Is there a complete gap above band 4 of a base-centred orthorhombic lattice with space group Cccm?

An atom in the infinite continuum has H = −∇² + V with

V = −2.5 cos x cos y − 2 sin x sin y cos z.

The coordinates are the phases bᵢ·r of the conventional cell's reciprocal basis, so ∇² = ∂x² + 1.5∂y² + 2∂z², with energies in units of ħ²b₁²/2m. Reciprocal vectors G = (h, j, l) have integer entries with h + j even, and |G|² = h² + 1.5j² + 2l². Bound Δ = min E₅(k) − max E₄(k), over the whole Brillouin zone of the primitive cell.

Bounds are rounded outwards (lower ones down, upper ones up), and squared distances are rounded up. Percentages and bounds on Δ come from the printed numbers, unless marked “before rounding” or “by slope”.

Term by term V ≥ −(2.5×1 + 2×1) = −4.5, and subdividing the cell proves V ≥ v = −2.51.

Symmetry and time reversal leave 1/8 of the zone, a polyhedron with corners Γ = (0, 0, 0), (0, 0, 1/2), (1, 0, 0), (1, 1/6, 0), (0, 5/6, 0), (1, 0, 1/2), (1, 1/6, 1/2) and (0, 5/6, 1/2), where |k|² ≤ 37/24. Plane waves up to a cutoff give upper bounds. On the rest H(k) ≥ d(G) = (|G| − |k|max)² − 2.51. If every d exceeds 2.6, subtracting Σ V|G⟩⟨G|V/(d − 2.6) over them (Schur) gives a lower matrix, whose levels below 2.6 are lower bounds at every k. Where a coarse search puts the edges, the two matrices give:

G² up to | waves | least d | E₄ at (0, 0, 1/2) | E₅ at (0, 5/12, 0)
8 | 29 | (√10 − 1.24)² − 2.51 ≈ 1.2 | ≤ 2.422, no lower bound | ≤ 1.679, no lower bound
14.5 | 73 | (√16 − 1.24)² − 2.51 ≈ 5.1 | [2.355, 2.369] | [1.640, 1.656]
24.5 | 159 | (√26 − 1.24)² − 2.51 ≈ 12.4 | [2.364495, 2.364576] | [1.652045, 1.652089]

With 159 waves, the symmetry points and corners (not all listed) show that Δ ≤ 1.797 − 2.364 = −0.567:

k | levels for V = 0 | lower bands, roughly | E₄ | E₅
Γ | 0, 2 (×2), 5/2 (×4) | −0.64, 1.11, 1.41 | [1.958, 1.959] | [2.144, 2.145]
(0, 0, 1/2) | 1/2 (×2), 3 (×8) | −0.16, −0.16, 2.36 | [2.364, 2.365] | [2.407, 2.409]
(1/2, 1/2, 0) | 5/8 (×2), 21/8 (×6) | −0.42, 0.66, 1.43 | [1.624, 1.625] | [2.155, 2.156]
(1, 0, 0) | 1 (×2), 3/2 (×2), 3 (×4) | −0.19, 0.62, 1.05 | [1.769, 1.770] | [1.824, 1.825]
(1/2, 1/2, 1/2) | 9/8 (×4), 25/8 (×4) | −0.02, 0.18, 0.87 | [1.644, 1.645] | [2.446, 2.447]
(1, 1/6, 0) | 25/24 (×3), 49/24, 73/24 (×6) | −0.23, 0.65, 1.05 | [1.751, 1.752] | [1.796, 1.797]

In between, use that H(k) − |k|² is affine in k. Cut the domain into six cells and freeze the four lowest states of each centre. Their top Ritz value is at least E₄ and convex in k, so the corners prove E₄ ≤ 4.938:

corners | top Ritz value there
Γ, (0, 0, 1/2), (1, 0, 1/2), (1, 1/6, 1/2) | 2.818, 2.628, 1.212, 1.380
Γ, (0, 0, 1/2), (1, 1/6, 1/2), (0, 5/6, 1/2) | 4.065, 2.857, 2.267, 1.996
Γ, (1, 0, 0), (1, 0, 1/2), (1, 1/6, 1/2) | 2.763, 1.889, 1.276, 1.363
Γ, (1, 0, 0), (1, 1/6, 0), (1, 1/6, 1/2) | 2.610, 1.909, 1.901, 1.514
Γ, (1, 1/6, 0), (0, 5/6, 0), (0, 5/6, 1/2) | 2.314, 4.167, 2.006, 1.793
Γ, (1, 1/6, 0), (1, 1/6, 1/2), (0, 5/6, 1/2) | 2.737, 1.997, 1.449, 4.938

For E₅, cut the domain afresh, and in each cell add to the lower matrix a large multiple of the projector on the centre's four lowest states. That has rank four, so the least eigenvalue μ is still at most E₅. For any point c, μ − |k − c|² is concave in k, so its least value at the corners bounds the whole cell. With rounded entries this gives E₅ ≥ 0.460:

corners | μ there | c | squared distance to c | least difference
Γ, (0, 0, 1/2), (1, 0, 1/2), (1, 1/6, 1/2) | 1.383, 2.364, 1.682, 1.637 | (0.42, 0.07, 0.21) | 0.272, 0.352, 0.512, 0.519 | 1.111
Γ, (0, 0, 1/2), (1, 1/6, 1/2), (0, 5/6, 1/2) | 1.327, 2.381, 0.985, 0.996 | (0.42, 0.42, 0.42) | 0.794, 0.454, 0.446, 0.446 | 0.533
Γ, (1, 0, 0), (1, 0, 1/2), (1, 1/6, 1/2) | 1.391, 1.796, 1.653, 1.642 | (0.42, 0.07, 0.21) | 0.272, 0.432, 0.512, 0.519 | 1.119
Γ, (1, 0, 0), (1, 1/6, 0), (1, 1/6, 1/2) | 1.434, 1.794, 1.770, 1.482 | (0.48, 0.08, 0.24) | 0.356, 0.396, 0.397, 0.417 | 1.065
Γ, (1, 1/6, 0), (0, 5/6, 0), (0, 5/6, 1/2) | 1.507, 0.722, 1.709, 1.393 | (0.65, 0.4, 0.17) | 0.721, 0.262, 0.762, 0.922 | 0.460
Γ, (1, 1/6, 0), (1, 1/6, 1/2), (0, 5/6, 1/2) | 1.450, 1.762, 1.422, 0.883 | (0.25, 0.52, 0.41) | 0.805, 1.086, 0.766, 0.226 | 0.645

Conversely, E₄ ≥ 2.38956 at about (0, 0, 0.460) and E₅ ≤ 1.65129 at about (0, 0.443, 0), both found by the bisection below, so Δ ≤ −0.73827. The slack is the distance to that, as a share of its size. Now bisect the worst cell repeatedly, each half keeping its parent's bound if that is better. Here the corner values and distances aren't rounded. For comparison, the last column uses only that √(E + 2.51) has slope at most 1 in k, with at least as many cells.

cells | max E₄ ≤ | min E₅ ≥ | Δ ≥ | slack | time | Δ ≥, by slope
6 + 6 | 4.938 | 0.464 | −4.474 | 506% | 0.1 s | −7.456
8 + 8 | 4.167 | 0.543 | −3.624 | 391% | 0.2 s | −6.606
40 + 40 | 2.540 | 1.485 | −1.055 | 43% | 1.1 s | −3.770
200 + 200 | 2.397 | 1.636 | −0.761 | 3.1% | 5.9 s | −2.060
800 + 800 | 2.38966 | 1.65105 | −0.73861 | 0.046% | 25 s | −1.277

So −0.73861 ≤ Δ ≤ −0.73827, and the bands overlap. Before rounding, the cutoff's uncertainty in the two levels behind the upper bound makes up 41% of this interval. Discarding the cells whose bounds rule them out puts the maximum within 0.029 of (0, 0, 0.46) and the minimum within 0.14 of (0, 0.443, 0), up to symmetry, so the overlap is indirect. The symmetry points and corners alone overestimate Δ by at least 1.796 − 2.365 + 0.7382 = 0.1692.

The same proof at other depths gives:

V scaled by | max E₄ | min E₅ | Δ
0.5 | [2.818, 2.825] | [1.720, 1.763] | [−1.105, −1.055]
1 | [2.38956, 2.38966] | [1.65105, 1.65129] | [−0.73861, −0.73827]
1.5 | [1.820, 1.833] | [0.963, 0.966] | [−0.870, −0.854]
2 | [1.157, 1.182] | [0.168, 0.178] | [−1.014, −0.979]